Casimir bounds for a Heisenberg magnet on an infinite diamond chain

Site i has spin sᵢ and spin vector Sᵢ (ħ = 1). H is the sum of h over all shifts of the site numbers by multiples of 3. Enclose the ground-state energy per cell, e₀, for
  (a) h = 3S₁·S₂ + 3S₁·S₃ + 4S₂·S₃ + S₂·S₄ + S₃·S₄, with all spins 1/2
  (b) h = S₁·S₂ + S₁·S₃ + S₂·S₃ + S₂·S₄ + S₃·S₄, with all spins 1/2
  (c) h = S₁·S₂ + S₁·S₃ + 4S₂·S₃ + S₂·S₄ + S₃·S₄, with all spins 1/2
  (d) h = 3S₁·S₂ + S₁·S₃ + 3S₂·S₃ + S₂·S₄ + 4S₃·S₄, with all spins 1/2

(a) Giving each term its own lowest eigenvalue, e₀ ≥ −9. Larger blocks can do better, and the addition of angular momenta solves some of them. Translates of a term count as the same term.

If the spins of two groups of sites add up to p ≥ q, the scalar product of their spin vectors is at least −q(p + 1). Allowing stars (a site with some of its neighbours), write h as the sum of the left sides in
  S₄·(S₂ + S₃ + S₅ + S₆) ≥ −(1/2)·3 = −3/2
  2S₂·(S₁ + S₃) ≥ −2·(1/2)·2 = −2
  2S₃·(S₁ + S₂) ≥ −2
The shared terms add up: 1 + 2 = 3 for S₁·S₂, S₁·S₃; 2 + 2 = 4 for S₂·S₃. So e₀ ≥ −11/2 = −5.5.

Over all pairs of a group with total spin S, Σ Sᵢ·Sⱼ = [S(S+1) − Σ sᵢ(sᵢ+1)]/2. Allowing fully connected groups, write h as the sum of the left sides in
  3[S₁·S₂ + S₁·S₃ + S₂·S₃] ≥ 3(3/4 − 3·(3/4))/2 = −9/4
  S₂·S₃ + S₂·S₄ + S₃·S₄ ≥ (3/4 − 3·(3/4))/2 = −3/4
Here 3 + 1 = 4 for S₂·S₃. So e₀ ≥ −3.

For an upper bound, take the state, repeated every three sites, with
  the singlet S₂·S₃ = −3/4
  S₁ᶻ = 1/2
A bond between separate factors of the state gives ⟨Sᵢᶻ⟩⟨Sⱼᶻ⟩. This gives ⟨h⟩ = 4·(−3/4) = −3. The bounds meet, so e₀ = −3.

(b) Term by term, e₀ ≥ −15/4.

Allowing stars, write h as the sum of the left sides in
  (1/2)S₄·(S₂ + S₃ + S₅ + S₆) ≥ −(1/2)·(1/2)·3 = −3/4
  (1/2)S₂·(S₁ + S₃ + S₄) ≥ −(1/2)·(1/2)·(5/2) = −5/8
  (1/2)S₃·(S₁ + S₂ + S₄) ≥ −5/8
Here 1/2 + 1/2 = 1 for S₂·S₄, S₃·S₄, S₁·S₂, S₁·S₃, S₂·S₃. So e₀ ≥ −2.

Allowing fully connected groups, write h as the sum of the left sides in
  (1/2)S₄·(S₂ + S₃ + S₅ + S₆) ≥ −3/4
  (1/2)[S₁·S₂ + S₁·S₃ + S₂·S₃] ≥ (1/2)(3/4 − 3·(3/4))/2 = −3/8
  (1/2)[S₂·S₃ + S₂·S₄ + S₃·S₄] ≥ −3/8
Here 1/2 + 1/2 = 1 for S₂·S₄, S₃·S₄, S₁·S₂, S₁·S₃, S₂·S₃. So e₀ ≥ −3/2 = −1.5. Allowing bipartite blocks (two groups with every bond between them) gains nothing.

For an upper bound, take the state, repeated every six sites, with
  S₅ + S₆ (spin 1) and S₄ + S₇ (spin 1) coupled to spin 0, with scalar product −2
  the singlet S₂·S₃ = −3/4
In a group of sites at its largest spin p, Sᵢ acts as sᵢ/p times the group's spin, and an inner bond gives sᵢsⱼ. Two cells give e₀ ≤ [−3/4 − 1/2 − 1/2 + 1/4 − 1/2 − 1/2]/2 = −5/4 = −1.25.

Hence −1.5 ≤ e₀ ≤ −1.25, a gap of 20% of the trial energy's depth below the spectrum's mean (at 0). A ring of 12 sites gives −1.250 (uncertified).

(c) Term by term, e₀ ≥ −6.

Allowing stars, write h as the sum of the left sides in
  2S₂·S₃ ≥ −2·(1/2)·(3/2) = −3/2
  S₂·(S₁ + S₃ + S₄) ≥ −(1/2)·(5/2) = −5/4
  S₃·(S₁ + S₂ + S₄) ≥ −5/4
Here 2 + 1 + 1 = 4 for S₂·S₃. So e₀ ≥ −4.

Allowing fully connected groups, write h as the sum of the left sides in
  2S₂·S₃ ≥ −3/2
  S₁·S₂ + S₁·S₃ + S₂·S₃ ≥ (3/4 − 3·(3/4))/2 = −3/4
  S₂·S₃ + S₂·S₄ + S₃·S₄ ≥ −3/4
Here 2 + 1 + 1 = 4 for S₂·S₃. So e₀ ≥ −3.

For an upper bound, take the state, repeated every three sites, with
  the singlet S₂·S₃ = −3/4
  S₁ᶻ = 1/2
This gives ⟨h⟩ = 4·(−3/4) = −3. The bounds meet, so e₀ = −3.

(d) Term by term, e₀ ≥ −9.

Allowing stars, write h as the sum of the left sides in
  S₄·(S₃ + S₅) ≥ −(1/2)·2 = −1
  S₄·(S₂ + S₃ + S₅ + S₆) ≥ −(1/2)·3 = −3/2
  S₂·(S₁ + S₃) ≥ −1
  2S₃·(S₂ + S₄) ≥ −2
Here 1 + 1 + 2 = 4 for S₃·S₄; 1 + 1 + 1 = 3 for S₁·S₂; 1 + 2 = 3 for S₂·S₃. So e₀ ≥ −11/2 = −5.5.

Allowing fully connected groups, write h as the sum of the left sides in
  2S₄·(S₃ + S₅) ≥ −2
  S₃·(S₂ + S₄) ≥ −1
  S₁·S₂ + S₁·S₃ + S₂·S₃ ≥ −3/4
  S₂·S₃ + S₂·S₄ + S₃·S₄ ≥ −3/4
Here 2 + 1 + 1 = 4 for S₃·S₄; 2 + 1 = 3 for S₁·S₂; 1 + 1 + 1 = 3 for S₂·S₃. So e₀ ≥ −9/2 = −4.5. Allowing bipartite blocks gains nothing.

For an upper bound, take the state, repeated every six sites, with
  S₆ + S₈ (spin 1) and S₅ + S₇ (spin 1) coupled to spin 0, with scalar product −2
  the singlet S₃·S₄ = −3/4
Two cells give e₀ ≤ [3·(−1/2) + 4·(−3/4) + 3·(−1/2) + 1/4 + 4·(−1/2)]/2 = −31/8 = −3.875.

Hence −4.5 ≤ e₀ ≤ −3.875, a gap of 16% of the trial energy's depth below the spectrum's mean (at 0). A ring of 12 sites gives −4.191.